Order of two Bloch levels at Γ in a tetragonal lattice with space group P4/mcc

A particle in the infinite continuum has H = −∇² + V, with

V = −0.3 C₁ + 0.5 C₂ − 0.4 C₃ − 0.3 C₄
C₁ = cos x + cos y
C₂ = cos 2z
C₃ = cos x cos y
C₄ = sin 2x sin y cos z − sin x sin 2y cos z

The coordinates are the phases bᵢ·r of the cell's reciprocal basis, so ∇² = ∂x² + ∂y² + 0.25∂z², with energies in units of ħ²b₁²/2m. Reciprocal vectors G = (h, j, l) have integer entries, and |G|² = h² + j² + 0.25l².

At Bloch vector k = (0, 0, 0), sector A is even under (x, y, z) → (x, y, −z), and odd under (−x, y, z + π) and (y, x, z + π). Sector B is odd under (−x, y, z + π), (y, x, z + π) and (x, y, −z). Bound their lowest levels, E_A and E_B, and Δ = E_B − E_A.

Bounds are rounded outwards (lower ones down, upper ones up), and each term in a sum's upper bound is rounded up. Percentages, and bounds on Δ for this V, come from the printed numbers.

Term by term V ≥ −(0.3×2 + 0.5×1 + 0.4×1 + 0.3×2) = −2.1, and subdividing the cell proves V ≥ v = −1.51.

Sector A has symmetrized waves of kinetic energy 0.25, 1.25, 2.25, …, of which six are needed.

function | kinetic energy t | mean square
f₁ = cos z | 0.25 | 1/2
f₂ = cos x cos z + cos y cos z | 1.25 | 1/2
f₃ = cos x cos y cos z | 2.25 | 1/8
f₄ = cos 3z | 2.25 | 1/2
f₅ = sin 2x sin y − sin x sin 2y | 5 | 1/2
f₆ = sin 2x sin y cos 2z − sin x sin 2y cos 2z | 6 | 1/4

C₁f₁ = f₂
C₂f₁ = (1/2) f₁ + (1/2) f₄
C₃f₁ = f₃
C₄f₁ = (1/2) f₅ + (1/2) f₆
Vf₁ = 0.25 f₁ − 0.3 f₂ − 0.4 f₃ + 0.25 f₄ − 0.15 f₅ − 0.15 f₆

So f₁ has energy θ = 0.25 + 0.25 = 0.5, and squared couplings (after normalization) w₂ = 0.3² = 0.09, w₃ = 0.4²/4 = 0.04, w₄ = 0.25² = 0.0625, w₅ = 0.15² = 0.0225 and w₆ = 0.15²/2 = 0.01125. W = V − v is nonnegative with mean 1.76 in f₁, so Cauchy–Schwarz gives W ≥ |Wf₁⟩⟨Wf₁|/⟨f₁, Wf₁⟩ (Aronszajn). This rank-one term lifts the lowest level of −∇² + v from −1.26 to at least E, for any E between that and the next level, −0.26, at which Σ w/(t + v − E) ≤ 1.76²/(E + 1.26) − 1.76. At E = −0.33 the left side is 0.09/0.07 + 0.1025/1.07 + 0.0225/3.82 + 0.01125/4.82 ≤ 1.286 + 0.096 + 0.006 + 0.003 = 1.391 and the right is at least 1.57, so E_A ≥ −0.33. V averages 0.05 in f₂, so f₁ + u f₂ has energy (0.5 − 0.6 u + 1.3 u²)/(1 + u²), and u = 0.33 gives E_A ≤ 0.41.

Sector B starts at t = 0.25, 1.25, 2.25, …, of which five are needed.

function | t | mean square
g₁ = sin z | 0.25 | 1/2
g₂ = cos x sin z + cos y sin z | 1.25 | 1/2
g₃ = cos x cos y sin z | 2.25 | 1/8
g₄ = sin 3z | 2.25 | 1/2
g₅ = sin 2x sin y sin 2z − sin x sin 2y sin 2z | 6 | 1/4

C₁g₁ = g₂
C₂g₁ = −(1/2) g₁ + (1/2) g₄
C₃g₁ = g₃
C₄g₁ = (1/2) g₅
Vg₁ = −0.25 g₁ − 0.3 g₂ − 0.4 g₃ + 0.25 g₄ − 0.15 g₅

Here θ = 0.25 − 0.25 = 0, and w₂ = 0.3² = 0.09, w₃ = 0.4²/4 = 0.04, w₄ = 0.25² = 0.0625 and w₅ = 0.15²/2 = 0.01125. Now W has mean 1.26, and E = −0.43 lies between −1.26 and −0.26. The sum is 0.09/0.17 + 0.1025/1.17 + 0.01125/4.92 ≤ 0.530 + 0.088 + 0.003 = 0.621, against 1.26²/0.83 − 1.26 ≥ 0.652, so E_B ≥ −0.43. V averages −0.45 in g₂, so g₁ + u g₂ has energy (−0.6 u + 0.8 u²)/(1 + u²), and u = 0.33 gives E_B ≤ −0.09.

So far −0.84 ≤ Δ ≤ 0.24, which leaves the order open. Now let P project on a sector's n functions of least kinetic energy, listed above or not. Ritz's upper bound ignores the rest. Schur's lower bound keeps the couplings to them, but lowers V to −1.51 among them. Aronszajn's lowers W = V + 1.51 ≥ 0 to WP(PWP)⁻¹PW, and also bounds the second level, which Temple's inequality needs.

sector | n | Ritz (upper) | Schur | Aronszajn | Temple | (upper − best lower)/splitting | time
A | 1 | 0.50 | −0.38 | −0.33 | no bound | 170% | 4 ms
A | 4 | 0.333 | 0.309 | 0.311 | 0.274 | 4.5% | 4 ms
A | 9 | 0.3202 | 0.3185 | 0.3185 | 0.3121 | 0.35% | 4 ms
A | 22 | 0.318959 | 0.318914 | 0.318914 | 0.318503 | 0.0092% | 6 ms
A | 50 | 0.31892029 | 0.31891992 | 0.31891992 | 0.31891348 | 7.6×10⁻⁵% | 9 ms
B | 1 | 0.00 | −0.49 | −0.43 | −2.10 | 88% | 2 ms
B | 4 | −0.161 | −0.175 | −0.174 | −0.198 | 2.7% | 3 ms
B | 9 | −0.16994 | −0.17028 | −0.17027 | −0.17195 | 0.067% | 2 ms
B | 20 | −0.170182 | −0.170218 | −0.170218 | −0.170539 | 0.0074% | 4 ms
B | 44 | −0.17021303 | −0.17021312 | −0.17021312 | −0.17021465 | 1.8×10⁻⁵% | 5 ms

Hence −0.48913341 ≤ Δ ≤ −0.48913295, and B is lower. Among all the levels at this k (uncertified), E_A is band 3 and E_B is band 2.

First-order perturbation theory gives Δ = −0.5. Second order gives 0.5 − 0.09/1 − 0.1025/2 − 0.0225/4.75 − 0.01125/5.75 ≈ 0.3521 for A, which is provably too high, by about 6.8% of |Δ|. For B it gives 0 − 0.09/1 − 0.1025/2 − 0.01125/5.75 ≈ −0.1432, which is provably too high, by about 5.5% of |Δ|.

With λV in place of V, the two unrounded second-order sums predict Δ ≈ −0.5 λ + 0.004737 λ².

λ | predicted | certified Δ
−1 | 0.505 | [0.496, 0.497]
0.25 | −0.125 | [−0.125, −0.124]
0.5 | −0.249 | [−0.248, −0.247]
1 | −0.495 | [−0.490, −0.489]
2 | −0.981 | [−0.937, −0.936]
4 | −1.92 | [−1.64, −1.63]